Order of two Bloch levels at Y in an orthorhombic lattice with space group Pmn2₁

A particle in the infinite continuum has H = −∇² + V, with

V = C₁ + 0.4 C₂ − 0.8 C₃ + 0.6 C₄
C₁ = cos x cos z
C₂ = cos y
C₃ = sin y cos z
C₄ = sin 2z

The coordinates are the phases bᵢ·r of the cell's reciprocal basis, so ∇² = ∂x² + 1.5∂y² + 0.5∂z², with energies in units of ħ²b₁²/2m. Reciprocal vectors G = (h, j, l) have integer entries, and |G|² = h² + 1.5j² + 0.5l².

At Bloch vector k = (0, 1/2, 0), sector A is even under (x, y, z) → (−x, y, z), and odd under (x + π, −y, z + π). Sector B is even under (−x, y, z) and (x + π, −y, z + π). Bound their lowest levels, E_A and E_B, and Δ = E_B − E_A.

Bounds are rounded outwards (lower ones down, upper ones up). Percentages, and bounds on Δ for this V, come from the printed numbers.

Term by term V ≥ −(1×1 + 0.4×1 + 0.8×1 + 0.6×1) = −2.8, and subdividing the cell proves V ≥ v = −2.2.

Sector A has symmetrized waves of kinetic energy 0.375, 0.875, 0.875, …, of which 16 are needed.

function | kinetic energy t | mean square
f₁ = sin(y/2) | 0.375 | 1/2
f₂ = cos(y/2) cos z | 0.875 | 1/4
f₃ = cos x cos(y/2) | 1.375 | 1/4
f₄ = cos x sin(y/2) sin z | 1.875 | 1/8
f₅ = cos x sin(y/2) cos z | 1.875 | 1/8
f₆ = sin(y/2) sin 2z | 2.375 | 1/4
f₇ = sin(y/2) cos 2z | 2.375 | 1/4
f₈ = cos x cos(y/2) cos 2z | 3.375 | 1/8
f₉ = sin(3y/2) | 3.375 | 1/2
f₁₀ = cos(3y/2) cos z | 3.875 | 1/4
f₁₁ = cos 2x sin(y/2) | 4.375 | 1/4
f₁₂ = cos x cos(3y/2) | 4.375 | 1/4
f₁₃ = cos x sin(3y/2) cos z | 4.875 | 1/8
f₁₄ = cos x sin(y/2) sin 3z | 5.875 | 1/8
f₁₅ = cos 2x sin(y/2) cos 2z | 6.375 | 1/8
f₁₆ = cos x cos(3y/2) cos 2z | 6.375 | 1/8

C₁f₁ = f₅
C₂f₁ = −(1/2) f₁ + (1/2) f₉
C₃f₁ = (1/2) f₂ − (1/2) f₁₀
C₄f₁ = f₆
Vf₁ = −0.2 f₁ − 0.4 f₂ + f₅ + 0.6 f₆ + 0.2 f₉ + 0.4 f₁₀
C₁f₅ = (1/4) f₁ + (1/4) f₇ + (1/4) f₁₁ + (1/4) f₁₅
C₂f₅ = −(1/2) f₅ + (1/2) f₁₃
C₃f₅ = (1/4) f₃ + (1/4) f₈ − (1/4) f₁₂ − (1/4) f₁₆
C₄f₅ = (1/2) f₄ + (1/2) f₁₄
Vf₅ = 0.25 f₁ − 0.2 f₃ + 0.3 f₄ − 0.2 f₅ + 0.25 f₇ − 0.2 f₈ + 0.25 f₁₁ + 0.2 f₁₂ + 0.2 f₁₃ + 0.3 f₁₄ + 0.25 f₁₅ + 0.2 f₁₆

So f₁ has energy θ = 0.375 − 0.2 = 0.175, and squared couplings (after normalization) w₂ = 0.4²/2 = 0.08, w₅ = 1²/4 = 0.25, w₆ = 0.6²/2 = 0.18, w₉ = 0.2² = 0.04 and w₁₀ = 0.4²/2 = 0.08. Orthogonal to f₁ and f₅, H ≥ t + v ≥ 0.875 − 2.2 = −1.325. So E = −1.39 is a lower bound if the Schur complement of H − E on f₁ and f₅ is nonnegative. Each other function lowers that by at most the product of its couplings over t + v − E, which leaves 1/2 × [[a, b], [b, c]], with
a = 1.565 − 0.08/0.065 − 0.18/1.565 − 0.04/2.565 − 0.08/3.065 ≥ 0.177
c = 0.76625 − 0.02/0.565 − 0.0225/1.065 − 0.03125/1.565 − 0.01/2.565 − 0.05125/3.565 − 0.01/4.065 − 0.0225/5.065 − 0.025625/5.565 ≥ 0.659
b = 0.25
As a > 0 and ac ≥ b², E_A ≥ −1.39. From above, f₁ + u f₅ has energy (0.175 + 0.5 u + 0.41875 u²)/(1 + 0.25 u²), and u = −0.61 gives E_A ≤ 0.03.

Sector B starts at t = 0.375, 0.875, 0.875, …, of which 16 are needed.

function | t | mean square
g₁ = cos(y/2) | 0.375 | 1/2
g₂ = sin(y/2) cos z | 0.875 | 1/4
g₃ = cos x sin(y/2) | 1.375 | 1/4
g₄ = cos x cos(y/2) cos z | 1.875 | 1/8
g₅ = cos x cos(y/2) sin z | 1.875 | 1/8
g₆ = cos(y/2) cos 2z | 2.375 | 1/4
g₇ = cos(y/2) sin 2z | 2.375 | 1/4
g₈ = cos x sin(y/2) cos 2z | 3.375 | 1/8
g₉ = cos(3y/2) | 3.375 | 1/2
g₁₀ = sin(3y/2) cos z | 3.875 | 1/4
g₁₁ = cos 2x cos(y/2) | 4.375 | 1/4
g₁₂ = cos x sin(3y/2) | 4.375 | 1/4
g₁₃ = cos x cos(3y/2) cos z | 4.875 | 1/8
g₁₄ = cos x cos(y/2) sin 3z | 5.875 | 1/8
g₁₅ = cos 2x cos(y/2) cos 2z | 6.375 | 1/8
g₁₆ = cos x sin(3y/2) cos 2z | 6.375 | 1/8

C₁g₁ = g₄
C₂g₁ = (1/2) g₁ + (1/2) g₉
C₃g₁ = (1/2) g₂ + (1/2) g₁₀
C₄g₁ = g₇
Vg₁ = 0.2 g₁ − 0.4 g₂ + g₄ + 0.6 g₇ + 0.2 g₉ − 0.4 g₁₀
C₁g₄ = (1/4) g₁ + (1/4) g₆ + (1/4) g₁₁ + (1/4) g₁₅
C₂g₄ = (1/2) g₄ + (1/2) g₁₃
C₃g₄ = (1/4) g₃ + (1/4) g₈ + (1/4) g₁₂ + (1/4) g₁₆
C₄g₄ = (1/2) g₅ + (1/2) g₁₄
Vg₄ = 0.25 g₁ − 0.2 g₃ + 0.2 g₄ + 0.3 g₅ + 0.25 g₆ − 0.2 g₈ + 0.25 g₁₁ − 0.2 g₁₂ + 0.2 g₁₃ + 0.3 g₁₄ + 0.25 g₁₅ − 0.2 g₁₆

Here θ = 0.375 + 0.2 = 0.575, and w₂ = 0.4²/2 = 0.08, w₄ = 1²/4 = 0.25, w₇ = 0.6²/2 = 0.18, w₉ = 0.2² = 0.04 and w₁₀ = 0.4²/2 = 0.08. Keeping g₁ and g₄, with E = −1.38 below 0.875 − 2.2:
a = 1.955 − 0.08/0.055 − 0.18/1.555 − 0.04/2.555 − 0.08/3.055 ≥ 0.342
c = 0.86375 − 0.02/0.555 − 0.0225/1.055 − 0.03125/1.555 − 0.01/2.555 − 0.05125/3.555 − 0.01/4.055 − 0.0225/5.055 − 0.025625/5.555 ≥ 0.756
b = 0.25
As a > 0 and ac ≥ b², E_B ≥ −1.38. From above, g₁ + u g₄ has energy (0.575 + 0.5 u + 0.51875 u²)/(1 + 0.25 u²), and u = −0.61 gives E_B ≤ 0.43.

So far −1.41 ≤ Δ ≤ 1.82, which leaves the order open. Now let P project on a sector's n functions of least kinetic energy, listed above or not. Ritz's upper bound ignores the rest. Schur's lower bound keeps the couplings to them, but lowers V to −2.2 among them. Aronszajn's lowers W = V + 2.2 ≥ 0 to WP(PWP)⁻¹PW, and also bounds the second level, which Temple's inequality needs.

sector | n | Ritz (upper) | Schur | Aronszajn | Temple | (upper − best lower)/splitting | time
A | 1 | 0.18 | −1.40 | −1.34 | no bound | 1362% | 4 ms
A | 3 | 0.09 | −0.98 | −0.86 | no bound | 851% | 3 ms
A | 8 | −0.166 | −0.281 | −0.266 | −0.575 | 90% | 3 ms
A | 21 | −0.216 | −0.230 | −0.229 | −0.290 | 12% | 5 ms
A | 50 | −0.22593 | −0.22609 | −0.22608 | −0.22778 | 0.13% | 8 ms
A | 114 | −0.22606095 | −0.22606124 | −0.22606124 | −0.22606752 | 0.00026% | 21 ms
B | 1 | 0.58 | −1.38 | −1.34 | no bound | 1720% | 3 ms
B | 3 | 0.24 | −1.01 | −0.88 | no bound | 1003% | 3 ms
B | 8 | 0.00 | −0.23 | −0.19 | −1.03 | 170% | 3 ms
B | 21 | −0.101 | −0.122 | −0.120 | −0.241 | 17% | 3 ms
B | 50 | −0.11427 | −0.11447 | −0.11446 | −0.11761 | 0.17% | 7 ms
B | 114 | −0.11443464 | −0.11443528 | −0.11443527 | −0.11445509 | 0.00056% | 22 ms

Hence 0.11162568 ≤ Δ ≤ 0.11162660, and A is lower. Among all the levels at this k (uncertified), E_A is band 1 and E_B is band 2.

First-order perturbation theory gives Δ = 0.4. Second order gives 0.175 − 0.08/0.5 − 0.25/1.5 − 0.18/2 − 0.04/3 − 0.08/3.5 ≈ −0.2779 for A, which is provably too low, by about 46% of |Δ|. For B it gives 0.575 − 0.08/0.5 − 0.25/1.5 − 0.18/2 − 0.04/3 − 0.08/3.5 ≈ 0.1221, which is provably too high, by about 212% of |Δ|.

By Hellmann–Feynman, ⟨C⟩ is a level's slope in that term's amplitude. The means in the converged states are uncertified, and the last column is proved.

term | mean in f₁ | in state A | in g₁ | in state B | Δ without the term
C₁ | 0 | −0.35 | 0 | −0.42 | [0.160, 0.161]
C₂ | −1/2 | −0.42 | 1/2 | −0.23 | [−0.000001, 0.000001]
C₃ | 0 | 0.31 | 0 | 0.42 | [0.203, 0.204]
C₄ | 0 | −0.31 | 0 | −0.40 | [0.151, 0.152]